Four estimates tested against bounds for the spin-1/2 XXZ model on a square antiprism

The bonds ⟨ij⟩ are 1–2, 1–3, 1–7, 1–8, 2–3, 2–4, 2–8, 3–4, 3–5, 4–5, 4–6, 5–6, 5–7, 6–7, 6–8, 7–8. H = Σ J [Δ SᵢᶻSⱼᶻ − SᵢˣSⱼˣ − SᵢʸSⱼʸ], in the sector whose total Sᶻ is N below its maximum. On which side of the lowest eigenvalue E₀ do the usual estimates from three moments of a state φ fall?
  (a) N = 4; J = 4; Δ = −2; φ is built from a configuration of lowest energy
  (b) N = 4; J = 4; Δ = 1/2; φ is built from a configuration of lowest energy

Bounds are rounded outwards (lower ones down, upper ones up), while estimates and Ritz values are rounded to the nearest. Percentages come from the rounded numbers as printed.

(a) No off-diagonal element is positive, so by Perron–Frobenius some ground state is nonnegative and has every symmetry. Up to the site permutations (1 2 3 4 5 6 7 8) and (1 3)(4 8)(5 7), and flipping all spins, the amplitudes (with their weights) are ψ₁ on ↓↓↓↓↑↑↑↑ (8), ψ₂ on ↓↓↓↑↓↑↑↑ (16), ψ₃ on ↓↓↓↑↑↓↑↑ (16), ψ₄ on ↓↓↑↓↑↓↑↑ (16), ψ₅ on ↓↓↑↓↑↑↓↑ (8), ψ₆ on ↓↓↑↑↓↓↑↑ (4), ψ₇ on ↓↑↓↑↓↑↓↑ (2). The weight w counts the configurations that share an amplitude. H is symmetric for the squared norm Σ wψ², and ⟨H⟩ = Σ wψ(Hψ)/Σ wψ². On the amplitudes, H acts as
  (Hψ)₁ = −8ψ₁ − 4ψ₂ − 8ψ₃
  (Hψ)₂ = −2ψ₁ − 4ψ₂ − 4ψ₃ − 4ψ₄ − 2ψ₅
  (Hψ)₃ = −4ψ₁ − 4ψ₂ + 8ψ₃ − 4ψ₄ − 4ψ₅ − 4ψ₆
  (Hψ)₄ = −4ψ₂ − 4ψ₃ + 4ψ₄ − 4ψ₅ − 2ψ₆ − 2ψ₇
  (Hψ)₅ = −4ψ₂ − 8ψ₃ − 8ψ₄ + 8ψ₅
  (Hψ)₆ = −16ψ₃ − 8ψ₄ + 16ψ₆
  (Hψ)₇ = −16ψ₄

φ = (1, 0, 0, 0, 0, 0, 0) has Hφ = (−8, −2, −4, 0, 0, 0, 0) and H²φ = (104, 40, 8, 24, 40, 64, 0). Its means of H, H² and H³ are −64/8, 832/8, −8448/8, so its energy is η = −8, with variance σ² = 40 and third central moment κ = 416. In the span of φ and Hφ, the Ritz values are η + y ± √(y² + σ²) with y = κ/(2σ²), here −14/5 ± √(676/25 + 40) ≈ −10.988, 5.388, and φ's squared overlap with the lower state is p = [1 + y/√(y² + σ²)]/2 ≈ 0.818.

For any positive ψ, the lowest level is a weighted average of the entry-by-entry ratios Hψ/ψ, as the overlap of ψ with that nonnegative ground state shows. So the least ratio is a lower bound (Barta), while ⟨H⟩ is an upper bound. ψ = (52, 33, 27, 23, 24, 21, 26) gives Hψ = (−764, −484, −396, −338, −340, −280, −368), with ratios of about −14.69, −14.67, −14.67, −14.70, −14.17, −13.33, −14.15. The least gives E₀ ≥ −338/23 ≥ −14.6957, and ⟨H⟩ = (−317824 − 255552 − 171072 − 124384 − 65280 − 23520 − 19136)/(21632 + 17424 + 11664 + 8464 + 4608 + 1764 + 1352) ≤ −14.5986.

Hence −14.6957 ≤ E₀ ≤ −14.5986, a gap of 1.5% of the trial energy's depth below the best unsymmetrized configuration (at −8). Numerically (uncertified) E₀ ≈ −14.6016, so the lower bound has 97% of the slack.

Set against that enclosure, the estimates from φ (with the Ritz values and p unrounded) are
  Weinstein, η − σ: −14.325, above E₀
  Temple, η − σ²/(β − η) with the upper Ritz value for β: −10.988, above E₀
  Davidson, which multiplies the lower Ritz value's gain on η by 2 − p: −11.533, above E₀
  connected moments, η − σ⁴/κ: −11.846, above E₀
Temple's formula has returned the lower Ritz value, an upper bound: it needs a β that is at most the second level. Weinstein's interval η ± σ always holds some level, but here not the lowest.

(b) Now
  (Hψ)₁ = 2ψ₁ − 4ψ₂ − 8ψ₃
  (Hψ)₂ = −2ψ₁ − 4ψ₂ − 4ψ₃ − 4ψ₄ − 2ψ₅
  (Hψ)₃ = −4ψ₁ − 4ψ₂ − 2ψ₃ − 4ψ₄ − 4ψ₅ − 4ψ₆
  (Hψ)₄ = −4ψ₂ − 4ψ₃ − 6ψ₄ − 4ψ₅ − 2ψ₆ − 2ψ₇
  (Hψ)₅ = −4ψ₂ − 8ψ₃ − 8ψ₄ − 2ψ₅
  (Hψ)₆ = −16ψ₃ − 8ψ₄ − 4ψ₆
  (Hψ)₇ = −16ψ₄

φ = (0, 0, 0, 0, 0, 1, 0) has Hφ = (0, 0, −4, −2, 0, −4, 0) and H²φ = (32, 24, 32, 36, 48, 96, 32). Its means of H, H² and H³ are −16/4, 384/4, −4736/4, so η = −4, with σ² = 80 and κ = −160. The Ritz values are −5 ± √(1 + 80) ≈ −14.000, 4.000, and p ≈ 0.444.

ψ = (19, 27, 40, 42, 41, 59, 33) gives Hψ = (−390, −556, −832, −868, −846, −1212, −672), with ratios of about −20.53, −20.59, −20.8, −20.67, −20.63, −20.54, −20.36. The least gives E₀ ≥ −104/5 = −20.8, and ⟨H⟩ = (−59280 − 240192 − 532480 − 583296 − 277488 − 286032 − 44352)/(2888 + 11664 + 25600 + 28224 + 13448 + 13924 + 2178) ≤ −20.6596.

Hence −20.8 ≤ E₀ ≤ −20.6596, a gap of 0.84% of the trial energy's depth below the best unsymmetrized configuration (at −4). Numerically E₀ ≈ −20.6601, so the lower bound has over 99% of the slack.

Set against that enclosure, the estimates from φ (with the Ritz values and p unrounded) are
  Weinstein: −12.944, above E₀
  Temple: −14.000, above E₀
  Davidson: −19.556, above E₀
  connected moments: 36.000, above E₀